Onsager's bound for 59 ions in a round harmonic trap

59 classical point ions move in three dimensions: 4 of kind A (charge q = 1, stiffness s = 1), 25 of kind B (charge q = 1, stiffness s = 4) and 30 of kind C (charge q = 1, stiffness s = 6). A pair at distance r has the energy qq′/r, and the trap gives each particle qsρ²/2, where ρ is its distance from the centre. Enclose the lowest energy E₀.

Bounds are rounded outwards (lower ones down, upper ones up). Percentage gaps come from the printed bounds.

Onsager's idea is to smear each charge over a ball of radius a. By Newton's theorem that can only lower the repulsions, and it adds the self-energy 3q²/(5a). The result is a charged fluid, whose energy is convex in its density, so it can't lie below the fluid's equilibrium.

The fluid. A layer that encloses the charge y balances at ρ³ = y/s, and adds (3/2)(sy²)^(1/3) per unit charge, whose integral is 0.9(sy⁵)^(1/3). Stiffer kinds lie inside, with empty gaps between them.
kind | y | ρ | energy
C | 0 to 30 | 0 to 1.71 | 473.69
B | 30 to 55 | 1.957 to 2.396 | 722.60
A | 55 to 59 | 3.803 to 3.893 | 88.86
The total is 1285.15.

Smearing also raises a particle's trap energy by (3/10)qsa². The two costs are least at a³ = q/s, when the ball has the fluid's density, and then total 0.9q²/a. The table uses the unrounded a.
kind | a | cost each | cost in all
A | 1 | 0.9 | 3.60
B | 0.63 | 1.42866 | 35.72
C | 0.5503 | 1.63541 | 49.06
Subtracting 88.38 gives E₀ ≥ 1196.77.

The best of 300 numerical descents gives 1196.77 ≤ E₀ ≤ 1205.81. Its particles lie at these ρ:
kind | fluid | crystal | 2a | median distance to the nearest particle of any kind
A | 3.80–3.89 | 4 at 3.79–3.80 | 2.00 | 2.17
B | 1.96–2.40 | 25 at 2.12–2.15 | 1.26 | 1.09
C | 0.00–1.71 | 4 at 0.56–0.58, 26 at 1.19–1.49 | 1.10 | 0.90

Overlapping balls account for 1.3% of the gap (uncertified, from unrounded values): 65 BC pairs within 1.18, the closest at 1.03 (0.1%) and 93 CC pairs within 1.10, the closest at 0.86 (1.2%). The rest is the smeared crystal's energy above the fluid's. Relative to the correlation energy, 79.34, by which the crystal undercuts the 1285.15 of the fluid, the gap is 11%. Other shapes, each at its best size, do no better:
smearing | lower bound | gap
hollow spheres | 1192.3 | 17%
Gaussian clouds | 1193.7 | 15%
balls of one radius, 0.592 | 1195.4 | 13%

By the virial theorem the trap holds a third of E₀, so in any ground state its energy is between 398.92 and 401.94.